First stop band for sound in a laminate of four layers

Longitudinal waves cross an infinite laminate of period 1, obeying −(p u′)′ = λ w u with λ = (2πν)². Its layers have thicknesses d = 0.4, 0.2, 0.3 and 0.1, moduli p = 5, 5, 20 and 4, and densities w = 5, 8, 12 and 5. Bound the frequencies ν₁ and ν₂ at the edges of the first gap.

Bounds are rounded outwards (lower ones down, upper ones up). Percentages come from the printed numbers, and those after “at least” are rounded down.

The edges are the two lowest antiperiodic eigenvalues λⱼ = 1/xⱼ, and by Hadamard's theorem the period's transfer matrix has (2 + tr T)/4 = Π(1 − λxⱼ). A layer with r = d/p, m = wd and φ² = λrm multiplies (u, pu′) by [[cos φ, r sin φ/φ], [−λm sin φ/φ, cos φ]]. The running product T is a power series with exact rational coefficients, shown here cut short and rounded:

through layer | r | m | T₁₁ | T₁₂ | T₂₁ | T₂₂
1 | 0.08 | 2 | 1 − 0.08λ + 0.0010667λ² | 0.08 − 0.0021333λ | −2λ + 0.053333λ² | 1 − 0.08λ + 0.0010667λ²
2 | 0.04 | 1.6 | 1 − 0.192λ + 0.006784λ² | 0.12 − 0.00832λ | −3.6λ + 0.2624λ² | 1 − 0.24λ + 0.008576λ²
3 | 0.015 | 3.6 | 1 − 0.273λ + 0.0165115λ² | 0.135 − 0.015295λ | −7.2λ + 1.0832λ² | 1 − 0.699λ + 0.0490175λ²
4 | 0.025 | 0.5 | 1 − 0.45925λ + 0.045679λ² | 0.16 − 0.033666λ | −7.7λ + 1.2657λ² | 1 − 0.77275λ + 0.061181λ²

The full, unrounded product has
(2 + tr T)/4 ≈ 1 − 0.308 λ + 0.02671504 λ² − 0.0008995834 λ³ + 1.606933×10⁻⁵ λ⁴ − 1.779960×10⁻⁷ λ⁵ + …

The xⱼ are the Green's operator's eigenvalues, all positive, and Newton's identities give its traces sₙ = Σ xⱼⁿ:
s₁ = Σr Σm/4 = 0.16×7.7/4 = 0.308
s₂ ≈ 0.308 s₁ − 0.02671504 × 2 ≈ 0.04143392
s₃ ≈ 0.308 s₂ − 0.02671504 s₁ + 0.0008995834 × 3 ≈ 0.007232165
s₄ ≈ 0.308 s₃ − 0.02671504 s₂ + 0.0008995834 s₁ − 1.606933×10⁻⁵ × 4 ≈ 0.001333392
s₅ ≈ 0.308 s₄ − 0.02671504 s₃ + 0.0008995834 s₂ − 1.606933×10⁻⁵ s₁ + 1.779960×10⁻⁷ × 5 ≈ 0.0002506911

Since x₁ ≤ s₁, ν₁ ≥ 0.286 (Lyapunov, Krein). The ratio sₙ/sₙ₋₁ bounds x₁ from below, being a weighted mean of the xⱼ. Likewise the roots of (s₃ − xs₂)(s₅ − xs₄) = (s₄ − xs₃)² are Ritz values, and bound x₁ and x₂ from below. From these s₂ to s₅, x² − 0.252698x + 0.0119266 ≈ 0, so x₁ ≥ 0.18989 and x₂ ≥ 0.0628. Each leaves less of s₅ for the other: x₁⁵ + x₂⁵ ≤ s₅, with x₂ ≤ x₁, gives x₁ ≤ 0.19033 and x₂ ≤ 0.0824. The exact traces confirm all four. Without rounding, in terms of ν = 1/(2π√x), and ending at other traces, against a true gap of about 0.23545 (uncertified, from the roots of 2 + tr T):

last trace | ν₁ | ν₂ | share of the gap proved
1 | ≥ 0.286 | ≥ 0.405 | none
2 | [0.352, 0.434] | ≥ 0.419 | none
3 | [0.361, 0.381] | ≥ 0.451 | 29.7%
4 | [0.3641, 0.3686] | [0.489, 0.906] | 51.1%
5 | [0.36481, 0.36524] | [0.554, 0.636] | 80.2%
6 | [0.364917, 0.364945] | [0.589, 0.606] | 95.2%
7 | [0.3649249, 0.3649268] | [0.5982, 0.6013] | 99.1%
8 | [0.3649254, 0.3649256] | [0.59998, 0.60054] | 99.8%
9 | [0.3649255, 0.3649256] | [0.60030, 0.60041] | 99.97%

Nine traces take 30 ms and forbid 0.3649256 < ν < 0.60030, a band 49% as wide as its central frequency. By their upper bounds, the two edges supply at least 61% and 22% of s₁, and 95% and 4.7% of s₃. The travel time is Σ√(rm) ≈ 0.4000 + 0.2530 + 0.2324 + 0.1118, so Bragg's condition gives ν ≈ 0.501, inside the gap.